Keeping one direction of a positive remainder for a Coulomb-plus-linear potential in three dimensions

(a) A particle in three dimensions has H = −∇² + V with V = 9r − 1/r (ħ²/2m = 1). E₀ is its lowest energy with angular momentum ℓ = 2. Compare V with a solvable potential, then improve that bound by the Cauchy–Schwarz inequality.
(b) As in (a), with V = 9r − 2/r.
(c) As in (a), with V = 9r − 4/r.

Bounds are rounded outwards (lower ones down, upper ones up). Percentages come from the rounded numbers as printed.

(a) Writing ψ = r²Yf(r), with Y a spherical harmonic, makes f a radial function in 7 dimensions, with ∇²f = f″ + 6f′/r and weight r⁶.

With the Coulomb potential V₀ = −15/r, H₀ has levels eₙ = −225/(4(n + 3)²). It has φ = e^(−5r/2) at energy e₀ = −25/4 and a gap Δ = 175/64 above it. The remainder P = V − V₀ − 112/5 is nonnegative,
  r(V − V₀ − 112/5) = 9r² − 112r/5 + 14 = 9(r − 56/45)² + 14/225 ≥ 0
and dropping it gives E₀ ≥ −25/4 + 112/5 = 323/20.

Keep instead P ≥ |Pφ⟩⟨Pφ|/⟨P⟩ and H₀ ≥ e₀ + Δ(1 − |φ⟩⟨φ|). Their sum exceeds e₀ by at least the lower eigenvalue δ of a 2 × 2 matrix on the span of φ and Pφ, with trace Δ + ⟨P²⟩/⟨P⟩ and determinant Δ⟨P⟩. Averaging over the normalized φ², ⟨rⁿ⁺¹⟩/⟨rⁿ⟩ = (n + 7)/5, so ⟨1/r²⟩ = 5/6, ⟨1/r⟩ = 5/6, ⟨r⟩ = 7/5 and ⟨r²⟩ = 56/25. Then
  ⟨P⟩ = ⟨9r − 112/5 + 14/r⟩ = 63/5 − 112/5 + 35/3 = 28/15
  ⟨P²⟩ = ⟨81r² − 2016r/5 + 18844/25 − 3136/(5r) + 196/r²⟩ = 4536/25 − 14112/25 + 18844/25 − 1568/3 + 490/3 = 854/75
  trace = 175/64 + (854/75)/(28/15) = 2827/320 and determinant = 245/48
so E₀ ≥ 323/20 + δ = 323/20 + 2827/640 − √((2827/640)² − 245/48) > 16.771. From above, φ itself gives E₀ ≤ 323/20 + 28/15 = 1081/60 < 18.017.

Take f = (1 − r/4)φ with φ = r e^(−3r), so that f′/φ = 3r/4 − 7/2 + 1/r. Averaging over the normalized φ², ⟨rⁿ⁺¹⟩/⟨rⁿ⟩ = (n + 9)/6, so ⟨1/r²⟩ = 9/14, ⟨1/r⟩ = 3/4, ⟨r⟩ = 3/2, ⟨r²⟩ = 5/2 and ⟨r³⟩ = 55/12. Then
  norm = ⟨r²/16 − r/2 + 1⟩ = 5/32 − 3/4 + 1 = 13/32
  kinetic = ⟨9r²/16 − 21r/4 + 55/4 − 7/r + 1/r²⟩ = 45/32 − 63/8 + 55/4 − 21/4 + 9/14 = 599/224
  potential = ⟨9r³/16 − 9r²/2 + 143r/16 + 1/2 − 1/r⟩ = 165/64 − 45/4 + 429/32 + 1/2 − 3/4 = 287/64
and E₀ ≤ (599/224 + 287/64)/(13/32) = 3207/182 < 17.621.

So 16.771 ≤ E₀ ≤ 17.621, a gap of 13% of the kinetic energy (6.41). Numerically (uncertified) E₀ ≈ 17.5647. On the same scale the lower bounds 16.150 and 16.771 miss it by 22% and 12%, and the upper bounds 18.017 and 17.621 by 7.1% and 0.88%. The projection recovers 44% of what dropping P lost.

(b) With the Coulomb potential V₀ = −18/r, H₀ has levels eₙ = −81/(n + 3)². It has φ = e^(−3r) at energy e₀ = −9 and a gap Δ = 63/16 above it. The remainder P = V − V₀ − 24 is nonnegative,
  r(V − V₀ − 24) = 9r² − 24r + 16 = 9(r − 4/3)² ≥ 0
and dropping it gives E₀ ≥ −9 + 24 = 15.

Averaging over the normalized φ², ⟨rⁿ⁺¹⟩/⟨rⁿ⟩ = (n + 7)/6, so ⟨1/r²⟩ = 6/5, ⟨1/r⟩ = 1, ⟨r⟩ = 7/6 and ⟨r²⟩ = 14/9. Then
  ⟨P⟩ = ⟨9r − 24 + 16/r⟩ = 21/2 − 24 + 16 = 5/2
  ⟨P²⟩ = ⟨81r² − 432r + 864 − 768/r + 256/r²⟩ = 126 − 504 + 864 − 768 + 1536/5 = 126/5
  trace = 63/16 + (126/5)/(5/2) = 5607/400 and determinant = 315/32
so E₀ ≥ 15 + δ = 15 + 5607/800 − √((5607/800)² − 315/32) > 15.74. From above, φ itself gives E₀ ≤ 15 + 5/2 = 35/2 = 17.5.

Take f = (1 + r)φ with φ = r² e^(−5r), so that f′/φ = −5r − 2 + 2/r. Averaging over the normalized φ², ⟨rⁿ⁺¹⟩/⟨rⁿ⟩ = (n + 11)/10, so ⟨1/r²⟩ = 10/9, ⟨1/r⟩ = 1, ⟨r⟩ = 11/10, ⟨r²⟩ = 33/25 and ⟨r³⟩ = 429/250. Then
  norm = ⟨r² + 2r + 1⟩ = 33/25 + 11/5 + 1 = 113/25
  kinetic = ⟨25r² + 20r − 16 − 8/r + 4/r²⟩ = 33 + 22 − 16 − 8 + 40/9 = 319/9
  potential = ⟨9r³ + 18r² + 7r − 4 − 2/r⟩ = 3861/250 + 594/25 + 77/10 − 4 − 2 = 5113/125
and E₀ ≤ (319/9 + 5113/125)/(113/25) = 85892/5085 < 16.90.

So 15.74 ≤ E₀ ≤ 16.90, a gap of 17% of the kinetic energy (6.71). Numerically (uncertified) E₀ ≈ 16.728. On the same scale the lower bounds 15.00 and 15.74 miss it by 26% and 15%, and the upper bounds 17.50 and 16.90 by 12% and 2.6%. The projection recovers 43% of what dropping P lost.

(c) With the Coulomb potential V₀ = −18/r, H₀ has levels eₙ = −81/(n + 3)². It has φ = e^(−3r) at energy e₀ = −9 and a gap Δ = 63/16 above it. The remainder P = V − V₀ − 112/5 is nonnegative,
  r(V − V₀ − 112/5) = 9r² − 112r/5 + 14 = 9(r − 56/45)² + 14/225 ≥ 0
and dropping it gives E₀ ≥ −9 + 112/5 = 67/5.

Averaging over the normalized φ², ⟨rⁿ⁺¹⟩/⟨rⁿ⟩ = (n + 7)/6, so ⟨1/r²⟩ = 6/5, ⟨1/r⟩ = 1, ⟨r⟩ = 7/6 and ⟨r²⟩ = 14/9. Then
  ⟨P⟩ = ⟨9r − 112/5 + 14/r⟩ = 21/2 − 112/5 + 14 = 21/10
  ⟨P²⟩ = ⟨81r² − 2016r/5 + 18844/25 − 3136/(5r) + 196/r²⟩ = 126 − 2352/5 + 18844/25 − 3136/5 + 1176/5 = 434/25
  trace = 63/16 + (434/25)/(21/10) = 2929/240 and determinant = 1323/160
so E₀ ≥ 67/5 + δ = 67/5 + 2929/480 − √((2929/480)² − 1323/160) > 14.12. From above, φ itself gives E₀ ≤ 67/5 + 21/10 = 31/2 = 15.5.

The state f = e^(−a²r²/2) has ⟨rⁿ⁺²⟩/⟨rⁿ⟩ = (n + 7)/(2a²) and ⟨r⟩ = 16/(5√π·a), and kinetic energy 7a²/2. So ⟨H⟩ = 7a²/2 + 144/(5√π·a) − 64a/(15√π), which has a minimum near a = 1.45, and a = 3/2 gives E₀ ≤ 63/8 + 96/(5√π) − 32/(5√π) = 63/8 + 64/(5√π) < 15.10.

So 14.12 ≤ E₀ ≤ 15.10, a gap of 13% of the kinetic energy (7.37). Numerically (uncertified) E₀ ≈ 14.991. On the same scale the lower bounds 13.40 and 14.12 miss it by 22% and 12%, and the upper bounds 15.50 and 15.10 by 6.9% and 1.5%. The projection recovers 45% of what dropping P lost.